SiH₃ torsion in (dichlorofluoromethyl)silane: the A–E splitting

The SiH₃ group of (dichlorofluoromethyl)silane (SMILES FC([SiH3])(Cl)Cl) turns about its Si–C bond. In cm⁻¹, on 2π-periodic functions,

H = −2.86 d²/dφ² + V, V = 1157(1 − cos 3φ)/2 + 13(1 − cos 6φ)/2.

V was fitted to MP2/def2-TZVP energies along a relaxed scan, and F = 2.86 comes from the reduced moment of inertia; the rounded numbers define H.

H mixes the waves exp(imφ) only within a class of m modulo 3. Let E_A and E_E be the lowest levels for m ≡ 0 and m ≡ 1, and bound δ = E_E − E_A. All claims are about this model, not about experiment.

Bounds, including derived ones, are rounded outwards (lower ones down, upper ones up). Widths, ratios and the difference of two Ritz values come from the printed numbers.

With c = cos 3φ, V = 591.5 − 578.5c − 13c² ≥ 0. The positive function exp(bc) has local energy Hψ/ψ = V + 25.74(bc − b²(1 − c²)). At b = 3.3 that is 311.1914 − 493.558c + 267.3086c², least at c = 0.923, so by Barta's inequality both levels are at least 83.36.

In plane waves the diagonal is 2.86m² + 585, and m is coupled to m ± 3 by −289.25 and to m ± 6 by −3.25. For E_E keep the 7 waves m = −8, −5, −2, 1, 4, 7, 10, whose diagonal entries are 768.04, 656.5, 596.44, 587.86, 630.76, 725.14, 871. The lowest eigenvector of this block is about (0.152, 0.350, 0.527, 0.564, 0.436, 0.244, 0.092), and gives E_E ≤ 90.7.

Since V ≥ 0 and E_E ≤ 90.7, on the omitted waves H − E_E is at least the diagonal matrix 2.86m² − 90.7, which is 255.36 at m = −11, 392.64 at m = 13, 469.86 at m = −14 and 641.46 at m = 16, and larger beyond. Eliminating them (a Schur complement) therefore takes at most Σₘ H_am H_mb/(2.86m² − 90.7) from the block, as a matrix in a and b. The corners lose 289.25²/255.36 + 3.25²/469.86 = 327.66 at m = −8 and 289.25²/392.64 + 3.25²/641.46 = 213.10 at m = 10; the off-diagonal entries beside them lose 3.68 and 2.39, and the diagonal loses 0.0414 at m = −5 and 0.0269 at m = 7. With 70.1 subtracted from its diagonal, the lowered block has the positive pivots 370.3, 354.6, 286.2, 219.9, 171.4, 152.2, 7.5. So E_E ≥ 70.1.

Keeping more waves of least |m| in each class gives (fewer than 3 do not bound δ, and are left out):

waves | E_A | E_E | δ | width/final δ | time
3 | ≤ 187.1 | ≤ 189.6 | no bound | – | 3 ms
5 | [−157, 109] | [−574, 110] | [−683, 267] | 2.4×10¹¹ | 20 ms
7 | [77.0, 90.0] | [70.1, 90.7] | [−20, 14] | 8.5×10⁹ | 30 ms
9 | [85.92, 86.75] | [85.6, 86.9] | [−1.2, 1.0] | 5.5×10⁸ | 50 ms
11 | [86.345, 86.388] | [86.334, 86.400] | [−0.06, 0.06] | 3.0×10⁷ | 70 ms
13 | [86.3624, 86.3639] | [86.3620, 86.3646] | [−0.0019, 0.0022] | 1000000 | 100 ms
15 | [86.362879, 86.362915] | [86.362869, 86.362938] | [−5×10⁻⁵, 6×10⁻⁵] | 27000 | 100 ms
17 | [86.36288842, 86.36288903] | [86.3628882, 86.3628896] | [−0.9×10⁻⁶, 1.2×10⁻⁶] | 520 | 200 ms
19 | [86.3628885546, 86.3628885621] | [86.362888556, 86.362888575] | [−0.7×10⁻⁸, 2.1×10⁻⁸] | 7.0 | 200 ms
21 | [86.362888556009, 86.362888556077] | [86.36288856000, 86.36288856019] | [3.92×10⁻⁹, 4.19×10⁻⁹] | 0.067 | 200 ms
23 | [86.36288855601980, 86.36288855602028] | [86.3628885600358, 86.3628885600372] | [4.0155×10⁻⁹, 4.0174×10⁻⁹] | 0.00047 | 300 ms
25 | [86.362888556019871, 86.362888556019874] | [86.362888560036009, 86.362888560036017] | [4.016135×10⁻⁹, 4.016146×10⁻⁹] | 2.7×10⁻⁶ | 400 ms

With 3 waves the omitted floor, 102.96 at |m| = 6, is not above the rounded upper bound 187.1, so E_A has no Schur bound. Barta's bound misses E_A by 3.0, or 7.5×10⁸ times δ, and the Schur bound overtakes it with 9 waves. The two levels' brackets separate with 21 waves. The difference of two Ritz values is no bound: with 19 waves it is 1.3×10⁻⁸. For (dichlorofluoromethyl)silane the splitting is 120.40 to 120.41 Hz, 1.40×10⁻⁹ of the free rotor's value 2.86 cm⁻¹.

Changing one thing at a time:

change | waves | E_A | δ | lower end/4.016135×10⁻⁹
SiD₃ (F = 1.47) | 33 | [62.293, 62.294] | [8.009×10⁻¹⁴, 8.010×10⁻¹⁴] | 1.99×10⁻⁵
cos 6φ term dropped | 25 | [84.645, 84.646] | [4.66362×10⁻⁹, 4.66364×10⁻⁹] | 1.16
coefficient 1157 lowered to 980 | 23 | [79.614, 79.615] | [2.968×10⁻⁸, 2.969×10⁻⁸] | 7.39
coefficient 1157 raised to 1300 | 25 | [91.456, 91.457] | [8.839×10⁻¹⁰, 8.841×10⁻¹⁰] | 0.220

Without the term in cos 6φ H is Mathieu's operator with q = 1157/25.74 ≈ 44.9495. The deep-well formula 154.44·√(2/π)·q^(3/4)·exp(−4√q) gives 4.824×10⁻⁹, which is 1.03 times the certified 4.66362×10⁻⁹.

Gaps and ratios use the printed bounds unless stated. Intermediate decimals and uncertified values are each rounded from full precision. The final splitting is the row with 25 waves.